The ground state's angular momentum in a quantum disc in a non-uniform field

The Hamiltonian H = (−i∇ − A)² − 6r² acts on the continuum disc r < 1, with ψ = 0 at r = 1. The field is B = 14 − 4r², so A_φ = 7r − r³. Which angular factor e^(imφ) has the lowest level E, and what is E?

Bounds are rounded outwards (lower ones down, upper ones up). Gaps come from the printed numbers.

The enclosed flux is Φ = 7r² − r⁴ quanta, and sector m has the potential (m − Φ)²/r² − 6r². Since 0 ≤ Φ ≤ 6, any m < 0 or m > 6 has a higher potential everywhere than the nearer of those two, and can't be lowest. Put x = r² and write the radial function as r^|m| f(x). For f > 0 obeying the boundary conditions, a sector's lowest level lies within the range of Hf/f (Barta). When its numerator and denominator are expanded in x^j(1 − x)^(n − j), with n the larger degree, Hf/f is a weighted mean of the ratios of their coefficients. Numerical solutions suggest separating the sectors at 12.68.

m = 1: Hf = −4x f″ − 8f′ − (14 − 45x + 14x² − x³)f.
  f = (1 − x)(49 − 113x + 154x² − 146x³ + 103x⁴ − 53x⁵ + 18x⁶ − 3x⁷), f′ = −162 + 534x − 900x² + 996x³ − 780x⁴ + 426x⁵ − 147x⁶ + 24x⁷,
  Hf/f = (610 − 1325x + 1361x² − 27x³ − 2193x⁴ + 3735x⁵ − 3361x⁶ + 1697x⁷ − 440x⁸ + 60x⁹ − 3x¹⁰)/(49 − 113x + 154x² − 146x³ + 103x⁴ − 53x⁵ + 18x⁶ − 3x⁷).
The ratios are 610/49 ≈ 12.45, 4775/377 ≈ 12.67, 16886/1342 ≈ 12.58, 36361/2898 ≈ 12.55, 52526/4191 ≈ 12.53, 52996/4233 ≈ 12.52, 37894/3020 ≈ 12.55, 18914/1501 ≈ 12.60, 6231/497 ≈ 12.54, 1218/99 ≈ 12.30, 114/9 ≈ 12.67, all below 12.68.

m = 0: Hf = −4x f″ − 4f′ + (43x − 14x² + x³)f.
  f = (1 − x)(81 − 176x + 239x² − 224x³ + 158x⁴ − 80x⁵ + 26x⁶ − 4x⁷), f′ = −257 + 830x − 1389x² + 1528x³ − 1190x⁴ + 636x⁵ − 210x⁶ + 32x⁷,
  Hf/f = (1028 − 2129x + 2354x² − 570x³ − 2746x⁴ + 5313x⁵ − 4852x⁶ + 2396x⁷ − 616x⁸ + 82x⁹ − 4x¹⁰)/(81 − 176x + 239x² − 224x³ + 158x⁴ − 80x⁵ + 26x⁶ − 4x⁷).
The ratios are 1028/81 ≈ 12.69, 8151/634 ≈ 12.86, 29453/2300 ≈ 12.81, 64978/5072 ≈ 12.81, 96220/7508 ≈ 12.82, 99493/7784 ≈ 12.78, 72979/5720 ≈ 12.76, 37596/2940 ≈ 12.79, 12958/1011 ≈ 12.82, 2680/210 ≈ 12.76, 256/20 ≈ 12.80, all above 12.68.

m = 2: Hf = −4x f″ − 12f′ − (28 − 47x + 14x² − x³)f.
  f = (1 − x)(15 − 36x + 45x² − 34x³ + 15x⁴ − 3x⁵), f′ = −51 + 162x − 237x² + 196x³ − 90x⁴ + 18x⁵,
  Hf/f = (192 − 267x − 402x² + 1642x³ − 2108x⁴ + 1310x⁵ − 385x⁶ + 57x⁷ − 3x⁸)/(15 − 36x + 45x² − 34x³ + 15x⁴ − 3x⁵).
The ratios are 192/15 ≈ 12.80, 1269/84 ≈ 15.11, 3105/213 ≈ 14.58, 4375/320 ≈ 13.67, 4167/310 ≈ 13.44, 2665/197 ≈ 13.53, 1056/80 ≈ 13.20, 250/19 ≈ 13.16, 36/2 ≈ 18.00, all above 12.68.

m = 3: Hf = −4x f″ − 16f′ − (42 − 49x + 14x² − x³)f.
  f = (1 − x)(21 − 54x + 69x² − 52x³ + 22x⁴ − 4x⁵), f′ = −75 + 246x − 363x² + 296x³ − 130x⁴ + 24x⁵,
  Hf/f = (318 − 423x − 846x² + 3046x³ − 3628x⁴ + 2043x⁵ − 556x⁶ + 78x⁷ − 4x⁸)/(21 − 54x + 69x² − 52x³ + 22x⁴ − 4x⁵).
The ratios are 318/21 ≈ 15.14, 2121/114 ≈ 18.61, 5097/279 ≈ 18.27, 6895/404 ≈ 17.07, 6367/377 ≈ 16.89, 4074/230 ≈ 17.71, 1596/89 ≈ 17.93, 320/20 ≈ 16.00, 28/2 ≈ 14.00, all above 12.68.

m = 4: Hf = −4x f″ − 20f′ − (56 − 51x + 14x² − x³)f.
  f = (1 − x)(27 − 67x + 73x² − 40x³ + 9x⁴), f′ = −94 + 280x − 339x² + 196x³ − 45x⁴,
  Hf/f = (368 + 289x − 3231x² + 5308x³ − 3633x⁴ + 1092x⁵ − 166x⁶ + 9x⁷)/(27 − 67x + 73x² − 40x³ + 9x⁴).
The ratios are 368/27 ≈ 13.63, 2865/122 ≈ 23.48, 6231/238 ≈ 26.18, 6368/265 ≈ 24.03, 3949/184 ≈ 21.46, 1794/79 ≈ 22.71, 506/19 ≈ 26.63, 36/2 ≈ 18.00, all above 12.68.

m = 5: Hf = −4x f″ − 24f′ − (70 − 53x + 14x² − x³)f.
  f = (1 − x)(17 − 43x + 46x² − 24x³ + 5x⁴), f′ = −60 + 178x − 210x² + 116x³ − 25x⁴,
  Hf/f = (250 + 367x − 2561x² + 3737x³ − 2309x⁴ + 647x⁵ − 94x⁶ + 5x⁷)/(17 − 43x + 46x² − 24x³ + 5x⁴).
The ratios are 250/17 ≈ 14.71, 2117/76 ≈ 27.86, 4891/145 ≈ 33.73, 5187/156 ≈ 33.25, 3119/104 ≈ 29.99, 1287/43 ≈ 29.93, 368/10 ≈ 36.80, 42/1 ≈ 42.00, all above 12.68.

m = 6: Hf = −4x f″ − 28f′ − (84 − 55x + 14x² − x³)f.
  f = (1 − x)(45 − 116x + 123x² − 63x³ + 13x⁴), f′ = −161 + 478x − 558x² + 304x³ − 65x⁴,
  Hf/f = (728 + 1431x − 8042x² + 10866x³ − 6395x⁴ + 1720x⁵ − 245x⁶ + 13x⁷)/(45 − 116x + 123x² − 63x³ + 13x⁴).
The ratios are 728/45 ≈ 16.18, 6527/199 ≈ 32.80, 15832/372 ≈ 42.56, 17601/387 ≈ 45.48, 10749/246 ≈ 43.70, 4064/96 ≈ 42.33, 946/21 ≈ 45.05, 76/2 ≈ 38.00, all above 12.68.

So the ground state has m = 1. Polynomials fitted to flatten Hf/f about the numerical energies, checked exactly, for it and for m = 0, which lies about 0.211 higher:
degree | E ≥ | E ≤ | m = 0 level ≥ | ≤ | E's gap/splitting | seconds
3 | 2 | 19 | 8 | 19 | 81 | 0.01
4 | 7.8 | 14.3 | 10.4 | 14.8 | 31 | 0.01
6 | 12.38 | 12.69 | 12.62 | 12.86 | 1.5 | 0.02
8 | 12.5533 | 12.5611 | 12.7653 | 12.7709 | 0.037 | 0.03
11 | 12.557234 | 12.557247 | 12.7684217 | 12.7684310 | 6.2e-5 | 0.04
15 | 12.55724079799 | 12.55724079884 | 12.76842659050 | 12.76842659115 | 4.0e-9 | 0.06

The candidate sectors' lowest levels are about 12.768 (m = 0), 12.557 (m = 1), 13.993 (m = 2), 17.426 (m = 3), 23.023 (m = 4), 30.861 (m = 5) and 40.974 (m = 6). The commutator bound H ≥ B − 6r² gives only 4.

The lowest sector as B is scaled:
factor | m | lower | upper
0.3 | 0 | 5.3331 | 5.3332
0.55 | 0 | 7.3313 | 7.3314
0.85 | 0 | 10.7840 | 10.7841
1 | 1 | 12.5572 | 12.5573
1.1 | 1 | 13.6398 | 13.6399